The one-dimensional exponential model of [Be–H]²⁺

Three electrons on a continuous line repel by w(r) = exp(−r/3), in atomic units. Fixed nuclei of charges 4 and 1 at x = −3 and 3 attract each with v(x) = −4 exp(−|x + 3|/3) − exp(−|x − 3|/3). E is the lowest quartet, and E′ the second quartet. Nuclear repulsion is not included.

Bounds, including those on v, orbital energies and Onsager's cost, are rounded outwards (lower ones down, upper ones up). Gaps and the percentage recovered come from the printed numbers.

Cutting the line at ±14 with Neumann conditions can only lower E, and v ≥ −0.106 outside. With one, two or three electrons out there, their repulsion dropped and the rest bounded as below, the energy is at least −4.930 − 0.106 = −5.036, −3.246 − 2 × 0.106 = −3.458 or −3 × 0.106 = −0.318. So a lower bound for |x| < 14 holds on the whole line, up to −5.036.

At the nuclei, v(−3) = −4 − exp(−2) = −4.135 and v(3) = −4 exp(−2) − 1 = −1.541. Inside the cuts, orbitals 1 to 6 have energies of at least −3.246, −2.243, −1.713, −1.375, −1.140, −0.874. Dropping w gives E ≥ −3.246 − 2.243 − 1.713 = −7.202.

Onsager: w is positive definite, so the three electrons with countercharges 1.7 and 0.5 at −3 and 3 have energy ≥ 0, self-terms included. In place of their repulsion, v becomes −2.3 exp(−|x + 3|/3) − 0.5 exp(−|x − 3|/3), at a cost of ½(3 + 1.7² + 0.5²)w(0) + 0.85w(6) ≤ 3.186. The new levels inside the cuts give E ≥ −1.764 − 1.108 − 0.795 − 3.186 = −6.853, recovering 27% of w's effect (about 1.30).

A preliminary trial state gives E ≤ −5.9. Bazley's inequality w ≥ P[P(w + c)⁻¹P]⁻¹P − c holds for any projection P and shift c > 0. If P keeps the orbital products with energy under the cutoff −5.9 + 3c, all others stay at or above −5.9, and a finite matrix gives the bound. Projected singly, the pairs in the orbitals (1,2,3), even or odd under exchange, would trade means for harmonic means:
pair | number | ⟨w⟩ | 1/⟨1/(w + 0.2)⟩ − 0.2
(1,2) odd | 1 | 0.647 − 0.073 ≈ 0.574 | 0.547
(1,3) odd | 1 | 0.510 − 0.019 ≈ 0.491 | 0.454
(2,3) odd | 1 | 0.517 − 0.115 ≈ 0.402 | 0.350
First order is about −7.202 + 0.574 + 0.491 + 0.402 ≈ −5.735. The cutoff −5.3 keeps 19 quartets and gives −5.911. The best trial state's main configurations in the first eight orbitals have these uncertified weights.
orbitals | energy | in that matrix's lowest state | in the best trial state
(1,2,3) | −3.246 − 2.243 − 1.713 = −7.202 | 0.4553 | 0.4528
(1,2,4) | −3.246 − 2.243 − 1.375 = −6.864 | 0.3351 | 0.3382
(1,2,5) | −3.246 − 2.243 − 1.140 = −6.629 | 0.1619 | 0.1601
(1,3,4) | −3.246 − 1.713 − 1.375 = −6.334 | 0.0384 | 0.0380
(1,2,6) | −3.246 − 2.243 − 0.874 = −6.363 | 0.0041 | 0.0038
(1,4,5) | −3.246 − 1.375 − 1.140 = −5.761 | 0.0023 | 0.0026
(2,3,4) | −2.243 − 1.713 − 1.375 = −5.331 | 0.0011 | 0.0016
all others | – | 0.0018 | 0.0029

Rayleigh–Ritz with walls at ±14 gives upper bounds, and gaps are relative to w's effect, 1.30.
c | cutoff | Neumann states | lower | upper | gap | time
0.2 | −5.3 | 19 | −5.9107 | −5.9010 | 0.75% | 80 ms
0.5 | −4.4 | 55 | −5.9051 | −5.9025 | 0.20% | 90 ms
1 | −2.9 | 198 | −5.90372 | −5.90317 | 0.042% | 0.16 s
2 | 0.1 | 1077 | −5.903396 | −5.903307 | 0.0068% | 1.1 s
At the fixed cutoff −2.9, c = 0.05 gives −5.90472, c = 0.5 gives −5.90398, c = 1 gives −5.90372 and c = 1.1 gives only the omitted states' −2.9 − 3 × 1.1 = −6.2. Altogether −5.903396 ≤ E ≤ −5.903307.

The same method encloses the other state.
state | bound without w (inside the cuts) | main orbitals and weight | lower | upper | minus E
second quartet | −6.864 | (1,2,3), 43% | −5.728895 | −5.728795 | [0.174412, 0.174601]

Moving the two nuclei gives:
distance | nuclear repulsion | that plus E | E′ − E
5 | 4w(5) = 0.7555 | [−5.36605, −5.36585] | [0.26089, 0.26130]
5.5 | 4w(5.5) = 0.6395 | [−5.36760, −5.36740] | [0.21586, 0.21628]
6 | 4w(6) = 0.5413411 | [−5.362055, −5.361965] | [0.174412, 0.174601]
6.5 | 4w(6.5) = 0.4582 | [−5.35257, −5.35237] | [0.13757, 0.13800]
7.5 | 4w(7.5) = 0.3283 | [−5.32975, −5.32919] | [0.08017, 0.08134]
So along this path the total has a local minimum between 5 and 6.